An electron in a layer with image forces and a magnetic field: Temple and Lehmann bounds

In effective atomic units, H = −½ d²/dz² − 0.25/z + 0.03125z² acts in the 1D continuum region 0 < z < 6, with ψ = 0 on both walls. The 1/z term is the attraction to an image charge. A magnetic field B = 0.25 lies in the plane of the walls, and the momentum along them centres its parabola at z = 0. Enclose E, the lowest level.

Bounds, including intermediate ones, are rounded outwards (lower ones down, upper ones up). Gaps and percentages come from the printed numbers.

If E < ρ ≤ E₂, the second level, then (H − E)(H − ρ) ≥ 0. That gives Temple's E ≥ ⟨H⟩ − variance/(ρ − ⟨H⟩) whenever ⟨H⟩ < ρ. The term 0.03125z² is at least 0. Removing the wall at z = 6 lowers every level, to the Coulomb level n = 2, so E₂ ≥ −0.25²/(2·2²) ≥ −0.007813. A share 0.24 of the kinetic energy holds −0.25/z above its level n = 1, −0.03125/0.24. The other 0.76 sees the empty cavity, whose second level exceeds 0.5483, so E₂ ≥ 0.76·0.5483 − 0.03125/0.24 ≥ 0.2864. The tangent 0.25/z ≤ (3/32)/z² + 1/6 turns the empty cavity's Bessel order 1/2 into 1/4. That function's second positive zero exceeds 5.906, so E₂ ≥ 5.906²/72 − 1/6 ≥ 0.3177. For a higher floor, a polynomial with one node whose local energy Hψ/ψ is proved to exceed 0.783 shows that E₂ does too. Rounding down, take ρ = 0.78.

Put z = 6x and write ψ = f(x). On 0 < x < 1,
  Hf = [−x f″ − (3 − 81x³)f]/(72x).
The measure is dx, and f needs f(0) = 0 and f(1) = 0. The first three basis functions are
  f₁ = x − x²,  Hf₁ = −1/72 + (1/24)x + (9/8)x³ − (9/8)x⁴
  f₂ = x² − x³,  Hf₂ = −1/36 + (1/24)x + (1/24)x² + (9/8)x⁴ − (9/8)x⁵
  f₃ = x³ − x⁴,  Hf₃ = −(1/12)x + (1/8)x² + (1/24)x³ + (9/8)x⁵ − (9/8)x⁶
i, j | ⟨fᵢ, fⱼ⟩ | ⟨fᵢ, Hfⱼ⟩ | ⟨Hfᵢ, Hfⱼ⟩
1, 1 | 1/30 | 359/30240 | 4919/725760
1, 2 | 1/60 | 461/60480 | 8077/1451520
2, 2 | 1/105 | 17/3024 | 1907/380160
1, 3 | 1/105 | 13/2520 | 3929/887040
2, 3 | 1/168 | 83/20160 | 11329/2661120
3, 3 | 1/252 | 713/221760 | 134971/34594560

Alone, f₁ has ⟨H⟩ = 359/1008 ≈ 0.3562 and variance 0.07649. Subtracting 0.07649/0.4238 ≈ 0.1805 gives E ≥ 0.175.
The 2×2 secular equation 16128ε² − 18848ε + 3511 = 0 has roots 0.23256 and 0.93610 (rounded up), so E ≤ 0.23256. Lehmann's vector, which maximizes the Temple bound, is near
  f = 3f₁ − 2f₂ = 3x − 5x² + 2x³,
  Hf = 1/72 + (1/24)x − (1/12)x² + (27/8)x³ − (45/8)x⁴ + (9/4)x⁵,
with ⟨H⟩ = 1145/4176 ≈ 0.2742 and variance 0.02831. Subtracting 0.02831/0.5058 ≈ 0.0560 gives E ≥ 0.2182.
The 3×3 secular equation 608256ε³ − 1698432ε² + 1213776ε − 194611 = 0 has roots 0.22605, 0.80250 and 1.7638 (rounded up), so E ≤ 0.22605. Lehmann's vector is near
  f = 60f₁ − 47f₂ + f₃ = 60x − 107x² + 48x³ − x⁴,
  Hf = 17/36 + (11/24)x − (11/6)x² + (1621/24)x³ − (963/8)x⁴ + 54x⁵ − (9/8)x⁶,
with ⟨H⟩ ≈ 0.26040 and variance 0.02106. Subtracting 0.02106/0.5196 ≈ 0.04053 gives E ≥ 0.2198.

More polynomials close the gap, which is given relative to Δ = E₂ − E ≈ 0.559:
functions | Ritz upper | Temple with Ritz's vector | Lehmann lower | gap/Δ | seconds
1 | 0.36 | 0.17 | 0.17 | 0.34 | 0.001
2 | 0.233 | 0.196 | 0.219 | 0.025 | 0.002
3 | 0.2261 | 0.2077 | 0.2199 | 0.011 | 0.003
4 | 0.22431 | 0.21888 | 0.22371 | 0.0011 | 0.004
6 | 0.223870 | 0.223652 | 0.223822 | 8.6e-5 | 0.009
8 | 0.22386343 | 0.22386218 | 0.22386298 | 8.1e-7 | 0.01
11 | 0.22386341222 | 0.22386341143 | 0.22386341198 | 4.3e-10 | 0.02

The lower bound that each floor gives, with three functions:
floor | ρ | Lehmann
free atom | −0.007813 | no bound
shared kinetic energy | 0.2864 | 0.08513
inverse-square tangent | 0.3177 | 0.13518
local energy | 0.783 | 0.22013
At ρ = 0.78, raising the lower bound from 0.2199 to 0.22386341198 closes 64% of the 3-function gap.

The lowest level of H + gz is concave in g, with slope ⟨z⟩. Local-energy bounds put it above 0.2258637 at g = 0.001, above 0.2218603 at g = −0.001 and below 0.2238635 at g = 0. The two chords give 2.0002 ≤ ⟨z⟩ ≤ 2.0032.